A one-dimensional cluster A₂BC with contact forces

The real line holds two bosons A of mass 1, one particle B of mass 4 and one particle C of mass 5. H = Σpᵢ²/2mᵢ + Σgᵢⱼδ(xᵢ − xⱼ) over six pairs (ħ = 1), where g(AA) = 2, g(AB) = −3, g(AC) = −2 and g(BC) = −3. Is A₂BC stable, and where is the bottom E of its spectrum?

Decimal bounds, including those on the margin of stability, are rounded outwards (lower ones down, upper ones up). Percentages come from the printed bounds.

A pair of reduced mass μ has the cusp exp(−κ|x|), with κ = −μg: κ(AA) = −2 × 1/2 = −1, κ(AB) = 3 × 4/5 = 12/5, κ(AC) = 2 × 5/6 = 5/3 and κ(BC) = 3 × 20/9 = 20/3. So AB is bound at −½ × 12/5 × 3 = −18/5, AC is bound at −½ × 5/3 × 2 = −5/3 and BC is bound at −½ × 20/3 × 3 = −10.

Hall–Post: the internal kinetic energy is the sum of the pairs' relative ones with weights (mᵢ + mⱼ)/11, and each weight divides that pair's energy. Dropping the AA repulsion leaves E ≥ −2 × (18/5)/(5/11) − 2 × (5/3)/(6/11) − 10/(9/11) = −2563/75 ≥ −34.1734.

Barta: E is at least the least Hψ/ψ of any positive ψ. The product ψ of the six cusps cancels every δ, and decays in each gap at the rate a = Σκ of the pairs spanning it. With vᵢ = −∂ᵢ ln ψ/mᵢ, the six orderings up to reflection have
ordering | a | v | Hψ/ψ = −Σ½mv² | probability
AABC | 46/15, 122/15, 10 | −46/15, −76/15, −7/15, 2 | −1058/225 − 2888/225 − 98/225 − 10 = −2098/75 | 0.1566
AACB | 46/15, 122/15, 172/15 | −46/15, −76/15, −2/3, 43/15 | −1058/225 − 2888/225 − 10/9 − 3698/225 = −7894/225 | 0.1366
ABAC | 46/15, 146/15, 10 | −46/15, −5/3, −4/15, 2 | −1058/225 − 50/9 − 8/225 − 10 = −1522/75 | 0.1309
ABCA | 46/15, 146/15, 46/15 | −46/15, −5/3, 4/3, 46/15 | −1058/225 − 50/9 − 40/9 − 1058/225 = −4366/225 | 0.4268
ACAB | 46/15, 146/15, 172/15 | −46/15, −4/3, −26/15, 43/15 | −1058/225 − 40/9 − 338/225 − 3698/225 = −6094/225 | 0.1141
BAAC | 172/15, 146/15, 10 | −43/15, 26/15, −4/15, 2 | −3698/225 − 338/225 − 8/225 − 10 = −2098/75 | 0.0350
The least value, in AACB, proves E ≥ −7894/225 ≥ −35.0845. The probabilities go as 1/Πa, and averaging with their unrounded values gives E ≤ −24.1810.

The v need not be a gradient. Squaring ∂ᵢ + mᵢvᵢ proves E ≥ −max Σ½mv² whenever the separation speeds of two neighbours, before and after their exchange, add up to at least −2g: −4 for AA, 6 for AB, 4 for AC and 6 for BC. The optimum rounds to this, with v reversed and negated in mirror images.
ordering | v | Σ½mv²
AABC | −2.49, −4.49, −0.8, 2.04 | 24.8641
AACB | −2.22, −4.22, −0.69, 2.47 | 24.76045
ABAC | −3.6, −1.86, 0.45, 2.12 | 24.73645
ABCA | −3.99, −1.63, 1.37, 3.7 | 24.8111
ACAB | −3.06, −1.39, −0.92, 2.72 | 24.73205
BAAC | −2.68, 1.58, −0.42, 1.91 | 24.82145
In ABCA, for instance, AB has 2.36 + 3.64 = 6 with BACA, BC has 3 + 3 = 6 with ACBA and CA has 2.33 + 1.67 = 4 with ABAC. Hence E ≥ −24.8641.

For an upper bound, let the rate in a gap depend freely on the two groups that it separates: a = 3.4 for A–ABC, 11 for B–A₂C, 10.1 for C–A₂B, 7.6 for A₂–BC and 10.1 for AB–AC.
ordering | probability, rounded to sum to 1 | v | Σ½mv² | contacts Σga
AABC | 0.1715 | −3.4, −4.2, −0.625, 2.02 | 25.58 | 6.8 − 22.8 − 30.3 = −46.3
AACB | 0.1575 | −3.4, −4.2, −0.68, 2.75 | 30.88 | 6.8 − 15.2 − 33 = −41.4
ABAC | 0.1291 | −3.4, −1.675, 0, 2.02 | 21.59 | −10.2 − 30.3 − 20.2 = −60.7
ABCA | 0.3835 | −3.4, −1.675, 1.34, 3.4 | 21.66 | −10.2 − 30.3 − 6.8 = −47.3
ACAB | 0.1185 | −3.4, −1.34, −0.9, 2.75 | 25.80 | −6.8 − 20.2 − 33 = −60
BAAC | 0.0399 | −2.75, 0.9, 0, 2.02 | 25.73 | −33 + 20.2 − 20.2 = −33
The unrounded entries give E ≤ −24.4339, and sums of 3, 8 and 24 such functions, with identical particles told apart and then symmetrized, give −24.5383, −24.5635 and −24.5748 (0.84 s).

Against E ≤ −24.5748, relative gaps are 39% for Hall–Post, 43% for Barta and 0.89% for the unrounded v, whose bound is −24.7931 (20 ms). Dropping the AA repulsion lowers that to −27.987. Uncertified, the optimum's multipliers (and the trial state) give probability 0.339 (0.367) to ABCA, 0.187 (0.176) to AABC and 0.192 (0.171) to AACB, the trial state's three likeliest orderings, while ⟨δ⟩ is 1.25 (1.41) for AA, 3.08 (3.05) for AB, 2.87 (2.88) for AC and 7.37 (7.35) for BC.

The same bound on the fragments gives thresholds of at least −18.9123 for A + ABC, −10 for A₂ + BC, at least −5.6137 for C + A₂B, −79/15 for AB + AC and at least −2.4624 for B + A₂C. So A₂BC is stable, by at least 5.6625, or about 23% of |E|.